The order of 2 forms of BClH⁻, by two-sided energy bounds

A. HBCl⁻ lies in the yz plane, with z pointing from B to Cl and H on the +y side. It has B–H = 1.27 Å, B–Cl = 1.96 Å and ∠HBCl = 97°. Its state is the lowest ¹A′ in Cs, from 6a′² 7a′² 8a′² 2a″² 9a′² 10a′².
B. HBCl⁻ lies in the yz plane, with z pointing from B to Cl and H on the +y side. It has B–H = 1.22 Å, B–Cl = 1.89 Å and ∠HBCl = 120°. Its state is the lowest ³A″ in Cs, from 6a′² 7a′² 8a′² 2a″² 9a′² 10a′¹ 3a″¹.

At each geometry Ĥ is the Coulomb Hamiltonian of 12 electrons (12 more are frozen) in 9 orbitals: the highest occupied orbitals of restricted Hartree–Fock in aug-cc-pVDZ, and the virtual combinations that complete the STO-3G space by largest overlap. Its rounded integrals define a finite-basis problem, not the continuum one. Bound the energy differences, in mEh, from k Lanczos steps on each Hartree–Fock (HF) determinant. Bounds are rounded outwards. Widths are taken from the printed bounds; other table entries, intermediate steps and diagnostics use unrounded values.

As exceptions, Ritz differences, bounds on differences and percentages based on them come from bounds that are already rounded.

Count each spectrum from its own HF energy (−484.723 Eh for A), so that the first Lanczos element is a₁ = 0. Later diagonal elements are a_k, and off-diagonal ones b_k. β is the second level rounded down, proved by an untimed Cholesky factorization of the whole matrix with its lowest state lifted. Percentages are the largest uncertified weights of excitations.
form | HF energy | states | second level | β | largest part of b₁² | b₁ | a₂ | b₂
A | 0 | 1316 | 87% 10a′ → 11a′ | 288 | 11% 7a′² → 12a′² | 216.90 | 1409.88 | 557.71
B | −3.84934 | 1722 | 63% 9a′ → 10a′ | 268 | 13% 7a′ 8a′ → 12a′² | 195.59 | 1551.08 | 474.99

The lowest Ritz value U is an upper bound, and Temple's U − σ²/(β − U) a lower one. Lehmann's, the best from the same moments, is the lowest level after adding the diagonal element that makes β an eigenvalue. Take k = 2. For A, U = 1409.88/2 − √(1409.88²/4 + 216.90²) ≈ −32.61, with the residual σ = 557.71×32.61/√(216.90² + 32.61²) = 82.92, so Temple gives −32.61 − 82.92²/320.61 ≈ −54.1. Lehmann's extra element is 288 + 557.71²/(1409.88 − 288 + 216.90²/288) = 530.0, which gives −50.9. For B, U = 1551.08/2 − √(1551.08²/4 + 195.59²) ≈ −24.28, with the residual σ = 474.99×24.28/√(195.59² + 24.28²) = 58.51, so Temple gives −24.28 − 58.51²/292.28 > −36.1. Lehmann's extra element is 268 + 474.99²/(1551.08 − 268 + 195.59²/268) = 426.2, which gives −34.9.

To enclose the difference between B and A (uncertified, 7.906), start from that of the HF energies, add a bound on the first one's correlation energy, and subtract the opposite bound on the second's. The correlation energies shown use Lehmann's bound:
k | ms | correlation, A | correlation, B | Ritz difference (no bound) | Temple | Lehmann | width/difference
1 | 4 | [−163.4, 0] | [−142.8, 0] | −3.8 | [−146.7, 159.6] | [−146.7, 159.6] | 39
2 | 9 | [−50.9, −32.6] | [−34.9, −24.2] | 4.6 | [−7.4, 26.1] | [−6.2, 22.9] | 3.7
3 | 13 | [−41.7, −36.2] | [−28.4, −25.9] | 6.45 | [3.0, 15.1] | [3.9, 12.0] | 1.0
4 | 17 | [−39.7, −37.5] | [−27.27, −26.44] | 7.21 | [5.77, 11.62] | [6.38, 9.42] | 0.38
6 | 25 | [−38.67, −38.28] | [−26.80, −26.66] | 7.77 | [7.50, 8.66] | [7.63, 8.17] | 0.068
8 | 34 | [−38.517, −38.417] | [−26.729, −26.704] | 7.86 | [7.810, 8.192] | [7.838, 7.964] | 0.016
10 | 42 | [−38.483, −38.457] | [−26.719, −26.711] | 7.90 | [7.875, 7.980] | [7.888, 7.923] | 0.0044
12 | 51 | [−38.474, −38.467] | [−26.716, −26.714] | 7.90 | [7.898, 7.921] | [7.901, 7.911] | 0.0013

Against the uncertified −38.47 and −26.715, the printed upper bounds at k = 4 are off by 0.97 and 0.275, which cancel to 0.695 in their difference. In the enclosure they add, along with Lehmann's 1.23 and 0.555, to 3.03 before its own rounding. The first row to prove that B lies above A is k = 3. Hartree–Fock has them the other way round, by 3.8.

form | largest weights (uncertified) | correlation, k = 12 | above A | kJ/mol | CCSD(T), kJ/mol
A | 96% RHF | [−38.474, −38.467] | 0 | 0 | 0
B | 98% ROHF | [−26.716, −26.714] | [7.901, 7.911] | [20.74, 20.78] | 50.5

No other symmetry of the same spin in this space falls below these bounds. The last column, uncertified, correlates the valence electrons in all of aug-cc-pVDZ. It puts B 143% above the middle of its interval, an effect of the small space that the bounds do not cover.